Josephson array at offset charge 1/5 on the diamond lattice: moment bootstrap

On the infinite diamond lattice, each site has a phase θ and an integer charge n = −i∂/∂θ. A site has 4 neighbours. With ν = n − 1/5 and θ_ij = θ_i − θ_j,
H = ½ Σ ν_i² − (1/8) Σ_⟨ij⟩ cos θ_ij.
Bound the ground-state energy per site, e.

Bounds and proved ranges are rounded outwards (lower ends down, upper ends up). Gaps come from the rounded bounds.

A first lower bound is an uncertainty relation. Let C + iS = (1/8) Σ_j exp i(θ − θ_j) around a site, so that C² + S² ≤ 1/4. For A = ν − i(3/4)S, A†A ≥ 0 reads ν² ≥ ¾C − (9/16)S². A site's energy is at least ½ν² − ½C ≥ (9/32)C² − (1/8)C − 9/128, so e ≥ −97/1152. Using instead ν² ≥ 0.04 and C ≤ 1/2 gives −0.23.

Trial states give the upper bounds 0.0168 from a mean-field product with ⟨n⟩ = 0.06 and |⟨exp iθ⟩| = 0.39; 0.0127 from a product of clusters of 4 sites. A pair gas starts from n = 0 everywhere, with energy 0.02. Exciting a bond to the normalized first-order correction to its two sites costs Δ = 1, with matrix element τ = 0.08839. Let ψ be the square root of a distribution that excites disjoint bonds with weight y² each, y = 0.084. As ψ ≥ 0 and no off-diagonal element of H is positive, other hops can be dropped, and a bond that is excited with probability w adds at most w(Δ − 2τ/y). The monomer–dimer recursion gives w ≥ 0.006726. With 2 bonds per site that adds at most −0.0148, so e ≤ 0.0052.

The bootstrap works with the moments of a large periodic lattice's ground state, which stays a ground state when averaged over the space group, complex conjugation and the global phase. Let 1 be a neighbour of site 0, with a prime for another such neighbour, and average over the choices. Products are Weyl-ordered. Then
e = ½⟨ν²⟩ − ¼⟨cos(θ₀ − θ₁)⟩.
Minimizing this under constraints that the ground state obeys gives a lower bound. For any operators O, the matrix ⟨O†O′⟩ is positive (positivity), and ⟨[H, O]⟩ = 0 (stationarity). As no O can lower the energy, the matrix G(O, O′) = ½⟨O†[H, O′] + O′†[H, O]⟩ is positive too (stability). For example,
⟨[H, ν₀ exp i(θ₀ − θ₁)]⟩ = −1/16 − (3/16)⟨cos(θ₁ − θ₁′)⟩ − ⟨ν₀ν₁ cos(θ₀ − θ₁)⟩ + ⟨ν₀² cos(θ₀ − θ₁)⟩ + (1/16)⟨cos(2θ₀ − 2θ₁)⟩ + (3/16)⟨cos(2θ₀ − θ₁ − θ₁′)⟩ = 0
G(exp(iθ), exp(iθ)) = 1/2 + ⟨ν⟩
G(exp(−iθ), exp(−iθ)) = 1/2 − ⟨ν⟩
G(exp i(θ₀ − θ₁), exp i(θ₀ − θ₁)) = 1

The first rung is positivity for the operators 1, ν₀, and ν_j and exp ±iθ_0j for the 4 neighbours j of site 0. Later rungs add stationarity and stability, which grow with the moments in use, and these groups of operators (not counting any that the first rung has):
phases (17 operators): exp iθ within two steps
far (36 operators): ν and exp iθ_ij on bonds with an end within one step
two-step (36 operators): exp iθ_ik for two-step paths ijk that contain site 0
doubles (44 operators): exp 2iθ_ij on bonds at site 0, and exp ±i(θ_ji + θ_jk) for paths ijk that contain site 0
kicks (52 operators): exp iθ_i times 1, ν_i, ν_j or exp iθ_ij, and adjoints, on the same bonds
currents (16 operators): ν_i exp ±iθ_ij there
integers: ⟨O†N(N − 1)O′⟩ is positive for phase factors O, as N = n₀ or n₀ + n_j is a whole number
Each dual certificate is checked in interval arithmetic. Its residual is controlled by a priori bounds from ⟨ν²⟩ ≤ 0.55, which holds because e is at most the energy of n = 0.

Each row keeps the earlier constraints. Where there was a choice, the first column shows the gap that each candidate would leave, and the best was taken. Gaps to 0.0052 are relative to the best trial state's gain over the state n = 0, which is 0.02 − 0.0052 = 0.0148.
gap if added | added | moments | largest matrix | e ≥ | gap | seconds (other candidates excluded)
– | first rung | 10 | 14 | −0.0622 | 455% | 0.02
phases 455%, far 422%, two-step 347%, doubles 317%, kicks 243%, currents 245%, integers 392%, stationarity 455%, stability 455% | kicks | 29 | 26 | −0.0308 | 243% | 0.02
phases 243%, far 243%, two-step 236%, doubles 243%, currents 243%, integers 143%, stationarity 236%, stability 243% | integers | 44 | 26 | −0.0159 | 143% | 0.04
phases 143%, far 142%, two-step 134%, doubles 141%, currents 135%, stationarity 137%, stability 143% | two-step | 111 | 50 | −0.0147 | 134% | 0.06
phases 130%, far 130%, doubles 130%, currents 98%, stationarity 126%, stability 134% | currents | 120 | 66 | −0.0093 | 98% | 0.09
phases 98%, far 92%, doubles 88%, stationarity 91%, stability 98% | doubles | 189 | 110 | −0.0078 | 88% | 0.2
phases 88%, far 81%, stationarity 76%, stability 88% | stationarity | 189 | 110 | −0.0061 | 76% | 0.3
phases 76%, far 69%, stability 76% | far | 267 | 146 | −0.0050 | 69% | 0.5
phases 69%, stability 69% | phases | 267 | 146 | −0.0050 | 69% | 0.5
– | stability | 291 | 146 | −0.0050 | 69% | 0.7
The last rung has 19 stationarity equations. Its gap is 181% without integers, 114% without currents, 91% without two-step, 82% without doubles, 81% without stationarity, 76% without far and still 69% without any one of kicks, phases or stability.

Some optimal moments of the first and last rungs follow. They are uncertified, and quantities at an optimum use their unrounded values. Extremizing a moment on the last rung, with the energy held below the best trial state's, proves a range for it. A dash marks a first-rung moment that isn't in e.
moment | first rung | last rung | proved range
⟨ν⟩ | – | −0.15 | −0.23 to −0.003
⟨ν²⟩ | 0.09 | 0.13 | 0.06 to 0.22
⟨cos(θ₀ − θ₁)⟩ | 0.42 | 0.28 | 0.10 to 0.42
⟨ν₀ν₁⟩ | – | 0.002 | −0.07 to 0.05
⟨cos(2θ₀ − 2θ₁)⟩ | – | 0.005 | −0.038 to 0.053
The bounds leave open whether the mean charge ⟨n⟩ = ⟨ν⟩ + 1/5 is exactly 0. In all, −0.0050 ≤ e ≤ 0.0052. Fitted to the last rung's moments, the operator A ≈ ν₀ + 0.15 − 0.17i Σ_j sin θ_0j + 0.014i Σ_j sin 2θ_0j has ⟨A†A⟩ = 0.013 before rounding, against 0.13 for its first term alone, so its square is a nearly tight constraint.

With kicks, integers, two-step, currents and doubles added, at other Josephson couplings:
factor | e ≥ | trial state's e | ⟨ν⟩
1/4 | 0.018998 | 0.019027 | −0.20012 to −0.19967
1/2 | 0.01561 | 0.01615 | −0.203 to −0.190
2 | −0.117 | −0.077 | −0.30 to 0.25
4 | −0.418 | −0.363 | −0.33 to 0.33